Choosing moments to bound the energy of an eight-site piece of the triangular lattice in the attractive Hubbard model

The sites, with one orbital each, lie on a triangular grid:

   1
 2   3   4
       5   6   7
             8

The 11 nearest-neighbour bonds are 1–2–…–8, 1–3, 3–5, 4–6 and 6–8. The Hamiltonian is H = −t Σ hᵢⱼ + U Σ nᵢ↑nᵢ↓, where hᵢⱼ = Σσ (c†ᵢσ cⱼσ + h.c.) hops along a bond. Here t = 1 and U = −4, so energies are in units of t.

E₀ is the lowest energy of this finite lattice model with seven electrons. Which of 11 families of constraints raise a lower bound on it most?

Bounds are rounded outwards (lower ones down, upper ones up, after a tiny safety margin that can shift even round values), and in the table of candidates, shares between 1.5% and 2% are rounded down. Unless stated otherwise, gaps and percentages come from the printed numbers.

The one-electron levels are −3, −2, −1, 1 (four times) and 2, so seven free electrons leave an open shell, with one in the four orbitals at 1, at a total of −11.00. With the interaction, the best determinant found gives E₀ ≤ −17.7131, and a Lanczos vector of spin 1/2 over 3920 determinants gives E₀ ≤ −18.8753. Their difference, 1.1622, serves as the correlation energy.

A ground state chosen with total Sᶻ = ½ makes the matrix ⟨A†B⟩ positive semidefinite for A, B in any list of operators, and has ⟨A†(Σnᵢ − 7)⟩ = ⟨A†(Sᶻ − ½)⟩ = 0, so the least ⟨H⟩ under these conditions is a lower bound. The first list has 1, cᵢσ, nᵢ, nᵢ↑nᵢ↓, cᵢ↑cᵢ↓, the spins Sᵢ and their adjoints. Averaging over the 16 permutations of the sites that preserve H leaves 101 unknown moments, and the bound is −23.0001, which up to rounding is the free value plus U for three pairs. No state has the optimal moments found. They make site 3 empty, single and double with probabilities p₀ = 0.522, p₁ = 0.112 and p₂ = 0.366, for which Cauchy–Schwarz limits √(⟨h₁₃⟩² + ⟨h₂₃⟩² + ⟨h₃₄⟩² + ⟨h₃₅⟩²) to √(8p₁)(√p₀ + √p₂) = 1.26, yet they have √(0.955² + 0.955² + 0.800² + 0.800²) = 1.76.

At site 4 the equations of motion are
  [c₄↑, H] = −c₃↑ − c₅↑ − c₆↑ − 4n₄↓c₄↑,
  [n₄↓c₄↑, H] = −4n₄↓c₄↑ − (n₄↓c₃↑ − S⁻₄c₃↓ + c†₃↓c₄↑c₄↓) − (n₄↓c₅↑ − S⁻₄c₅↓ + c†₅↓c₄↑c₄↓) − (n₄↓c₆↑ − S⁻₄c₆↓ + c†₆↓c₄↑c₄↓).
They suggest some of these 11 candidates, each taken together with adjoints, spin-rotated images and i ↔ j:
- Hubbard operators: nᵢ↓cᵢ↑ on the 8 sites
- bond hops: c†ᵢσ cⱼσ′ on the 11 bonds
- bond pairs: cᵢσ cⱼσ′ on the 11 bonds
- spin-dressed electrons: Sᶻᵢcⱼ↑ + S⁻ᵢcⱼ↓ on the 11 bonds
- pair-dressed holes: c†ⱼ↓cᵢ↑cᵢ↓ on the 11 bonds
- spin-dressed Hubbard operators: Sᶻᵢ(nⱼ↓ − ½)cⱼ↑ + S⁻ᵢ(nⱼ↑ − ½)cⱼ↓ on the 11 bonds
- distant charge dressings: nᵢcₖ↑ on the 9 pairs i, k two bonds apart
- distant pair dressings: c†ₖ↓cᵢ↑cᵢ↓ on the 9 pairs i, k two bonds apart
- three-site operators: the spin-½ parts of c†cc, one factor per site, on the 14 connected triples
- three-site density matrices: ρ ⪰ 0 on the 14 connected triples
- stationarity conditions: ⟨[H, A†B]⟩ = 0, true of any eigenstate, for A and B of the form cᵢ↑ or nᵢ↓cᵢ↑

Each round tries every candidate left. The table gives the share of the remaining gap that it closes, and the best is kept. A row ends when its family is kept. We stop after six rounds. Figures for sets whose bounds aren't printed use unrounded values.

candidate | round 1 | round 2 | round 3 | round 4 | round 5 | round 6
Hubbard operators | 75% | 61%
bond hops | 78% | 53% | 19% | 13% | 8% | 6%
bond pairs | 0% | 19% | 4% | 7% | 11% | 3%
spin-dressed electrons | 55% | 27% | 25% | 41%
pair-dressed holes | 0% | 35% | 34%
spin-dressed Hubbard operators | 5% | 27% | 20% | 17% | 25% | 24%
distant charge dressings | 0% | 1% | 5% | 1.8% | 4% | 11%
distant pair dressings | 0% | 1% | 8% | 5% | 10% | 14%
three-site operators | 1% | 12% | 24% | 36% | 50%
three-site density matrices | 78%
stationarity conditions | 0% | 16% | 11% | 17% | 21% | 15%

round | added | moments | largest block | seconds for the kept set | E₀ ≥ | gap/correlation energy
1 | three-site density matrices | 584 | 9 | 0.5 | −19.7763 | 78%
2 | Hubbard operators | 594 | 9 | 0.5 | −19.2291 | 30%
3 | pair-dressed holes | 674 | 12 | 1 | −19.1104 | 20%
4 | spin-dressed electrons | 822 | 18 | 1.7 | −19.0143 | 12%
5 | three-site operators | 1756 | 33 | 8.0 | −18.9445 | 6.0%
6 | spin-dressed Hubbard operators | 2240 | 39 | 15 | −18.9281 | 4.5%

The pair-dressed holes work together with the three-site density matrices: they raise the bound by under 0.001 in round 1, but by 0.317 in round 2. Once the three-site density matrices are in, the gain from bond hops falls from 3.205 to 0.476. Leaving one family out of the final set multiplies its gap by 2.9 (three-site density matrices), 4.2 (Hubbard operators), 2.4 (pair-dressed holes), 2.2 (spin-dressed electrons), 1.96 (three-site operators) and 1.31 (spin-dressed Hubbard operators).

Here are some uncertified moments of the optima found, beside the symmetry-averaged trial state's.

moment | round 1 | round 2 | round 6 | trial state
⟨n₁⟩ | 0.905 | 0.891 | 0.878 | 0.866
⟨n₃⟩ | 0.834 | 0.952 | 1.065 | 1.117
⟨n₄⟩ | 0.857 | 0.767 | 0.678 | 0.652
⟨n₁↑n₁↓⟩ | 0.318 | 0.327 | 0.323 | 0.316
⟨n₃↑n₃↓⟩ | 0.275 | 0.317 | 0.350 | 0.364
⟨n₄↑n₄↓⟩ | 0.309 | 0.241 | 0.197 | 0.182
⟨h₁₂⟩ | 0.947 | 1.062 | 1.180 | 1.257
⟨h₁₃⟩ | 0.904 | 0.802 | 0.701 | 0.668
⟨h₃₄⟩ | 0.915 | 0.814 | 0.786 | 0.783
⟨h₄₅⟩ | 0.840 | 0.942 | 1.076 | 1.136
⟨S₁·S₂⟩ | −0.044 | −0.063 | −0.077 | −0.086
⟨S₁·S₃⟩ | −0.049 | −0.043 | −0.030 | −0.026
⟨S₃·S₄⟩ | −0.048 | −0.039 | −0.037 | −0.037
⟨S₄·S₅⟩ | −0.035 | −0.049 | −0.069 | −0.077

The mean occupations per one-electron orbital, each rounded on its own, are:

level | round 1 | round 2 | round 6 | trial state
−3.000 | 1.988 | 1.932 | 1.901 | 1.898
−2.000 | 1.956 | 1.879 | 1.853 | 1.858
−1.000 | 1.633 | 1.612 | 1.661 | 1.694
1.000 | 0.336 | 0.380 | 0.371 | 0.363
2.000 | 0.079 | 0.058 | 0.100 | 0.099

With the multipliers checked in interval arithmetic, the families kept give −18.9281 ≤ E₀ ≤ −18.8753. For other values of U, here is the bracket with the first list and Hubbard operators, and the share of it that one more family closes.

U | −8 | −2 | 1 | 2 | 4 | 8 | 16
E₀ ≤ | −29.167 | −14.504 | −9.634 | −8.523 | −6.943 | −5.326 | −4.171
E₀ ≥ | −30.582 | −14.989 | −9.779 | −8.996 | −7.856 | −6.391 | −5.076
bond hops | 15% | 44% | 55% | 60% | 53% | 42% | 31%
bond pairs | 0% | 0% | 0% | 8% | 17% | 16% | 7%
spin-dressed electrons | 20% | 28% | 73% | 78% | 77% | 72% | 70%
pair-dressed holes | 34% | 41% | 32% | 31% | 20% | 12% | 7%
spin-dressed Hubbard operators | 6% | 5% | 6% | 13% | 24% | 40% | 50%
distant charge dressings | 8% | 8% | 6% | 6% | 5% | 6% | 7%
distant pair dressings | 9% | 9% | 9% | 9% | 7% | 8% | 8%
three-site operators | 9% | 13% | 6% | 14% | 17% | 15% | 14%
three-site density matrices | 68% | 64% | 50% | 60% | 60% | 59% | 62%
stationarity conditions | 1% | 0.1% | <0.1% | 0.4% | 1% | 1% | 1%